Classical spins with off-diagonal and compass terms on the fcc lattice, with J₁, Γ₁, J₂ and K₂

The infinite fcc lattice consists of the integer points (x, y, z) with x + y + z even, with metric R² = x² + y² + z². Each site has a classical unit vector S in three dimensions, and each pair of class 1 has the energy J₁ S·S′ − Γ₁ n_αn_β(S_αS′_β + S_βS′_α) and each pair of class 2 has the energy J₂ S·S′ + K₂(n·S)(n·S′). For the separation (x, y, z) from S to S′, n is the shortest integer vector along it, and α, β are the axes on which n is not zero.

class | R² | example | pairs per site
1 | 2 | (0,0,0) to (1,1,0) | 6
2 | 4 | (0,0,0) to (2,0,0) | 3

Bound the ground-state energy per site, E₀, for (J₁, Γ₁, J₂, K₂) = (2, −1, −1, 2), (6, 4, −1, −1), (3, 1, −3, 2) and (−3, 6, −1, −2).

Lower bounds given as decimals are rounded down. Gaps come from the printed bounds.

The Luttinger–Tisza method relaxes |S| = 1 on every site to ⟨|S|²⟩ = 1 on average. The energy is then a quadratic form in Fourier modes, so E₀ ≥ min λ(k), where λ is the lowest eigenvalue of Λ = ½ Σ M e^(ik·r), summed over the separations r, with M the matrix of a bond S·MS′. Here k·r = ux + vy + wz. The nonzero upper entries are
Λ(x,x) = 2J₁(cos u cos v + cos u cos w + cos v cos w) + J₂(cos 2u + cos 2v + cos 2w) + K₂ cos 2u
Λ(x,y) = 2Γ₁ sin u sin v
Λ(x,z) = 2Γ₁ sin u sin w
Λ(y,y) = 2J₁(cos u cos v + cos u cos w + cos v cos w) + J₂(cos 2u + cos 2v + cos 2w) + K₂ cos 2v
Λ(y,z) = 2Γ₁ sin v sin w
Λ(z,z) = 2J₁(cos u cos v + cos u cos w + cos v cos w) + J₂(cos 2u + cos 2v + cos 2w) + K₂ cos 2w

Symmetric points of the zone, with some exact eigenvalues, are:
k₁ = (0°, 0°, 0°): 6J₁ + 3J₂ + K₂ (×3)
k₂ = (180°, 0°, 0°): 3J₂ + K₂ − 2J₁ (×3)
k₃ = (180°, 90°, 0°): J₂ − 2J₁ − K₂, J₂ + K₂ − 2J₁ (×2)
k₄ = (90°, 90°, 90°): −2Γ₁ − 3J₂ − K₂ (×2), 4Γ₁ − 3J₂ − K₂

For (2, −1, −1, 2), the largest singular value of M is 3 in class 1 and 1 in class 2, so term by term E₀ ≥ −6·3 − 3·1 = −21.
In floating point, λ = 11, −5, −7, −3 at the symmetric points. The least found is −7, at k₃. A grid of N steps along each reciprocal period misses at most B(2π/N)²/8, where B sums bounds on Λ's second derivatives in those phases. With B = 33, the grids N = 8, 64, 8192 (refined only where needed, in interval arithmetic) each have the least λ = −7, and so prove E₀ ≥ −9.6, −7.040, −7.0001, in 0.5 s.
Collinear spins with periods (2,0,0), (0,2,0), (1,1,2), pointing along [0,0,−1] at (0,0,0), (1,0,1); [0,0,1] at (1,1,0), (0,1,1), have energies per site, coupling by coupling, of (−4, 0, −1, −2) and E = −7. So −7.0001 ≤ E₀ ≤ −7. Relative to the size of the upper bound, the gaps were 200% (terms) and 0.0014% (Luttinger–Tisza, all from the grid and rounding).

For (6, 4, −1, −1), the largest singular value of M is 10 in class 1 and 2 in class 2, so term by term E₀ ≥ −6·10 − 3·2 = −66.
Here λ = 32, −16, −14, −4 at the symmetric points. The least found is −114/7, at k = (180°, 31°, 31°). With B = 90, the grids N = 8, 64, 8192 have the least λ = −16, −16.2771, −16.2857, and so prove E₀ ≥ −23.0, −16.386, −16.2858, in 2 s. The eigenvector there is linearly polarized.
Collinear spins with periods (1,0,1), (1,0,−1), (0,2,0), pointing along [0,0,−1] at (0,0,0); [0,0,1] at (1,1,0), have energies (−12, 0, −3, −1) and E = −16. So −16.2858 ≤ E₀ ≤ −16. The gaps were 313% (terms) and 1.8% (Luttinger–Tisza).

For (3, 1, −3, 2), the largest singular value of M is 4 in class 1 and 3 in class 2, so term by term E₀ ≥ −6·4 − 3·3 = −33.
Here λ = 11, −13, −11, 5 at the symmetric points. The least found is −13, at k₂. With B = 54, the grids N = 8, 64, 8192 each have the least λ = −13, and so prove E₀ ≥ −17.2, −13.066, −13.0001, in 0.4 s.
Collinear spins with periods (1,0,1), (1,0,−1), (0,2,0), pointing along [−1,0,0] at (0,0,0); [1,0,0] at (1,1,0), have energies (−6, 0, −9, 2) and E = −13. So −13.0001 ≤ E₀ ≤ −13. The gaps were 154% (terms) and 0.00077% (Luttinger–Tisza, all from the grid and rounding).

For (−3, 6, −1, −2), the largest singular value of M is 9 in class 1 and 3 in class 2, so term by term E₀ ≥ −6·9 − 3·3 = −63.
Here λ = −23, 1, 3, −7 at the symmetric points. The least found is −23, at k₁. With B = 78, the grids N = 8, 64, 8192 each have the least λ = −23, and so prove E₀ ≥ −29.1, −23.094, −23.0001, in 0.2 s.
Parallel spins along (1,0,0) have energies (−18, 0, −3, −2) and E = −23. So −23.0001 ≤ E₀ ≤ −23. The gaps were 174% (terms) and 0.00043% (Luttinger–Tisza, all from the grid and rounding).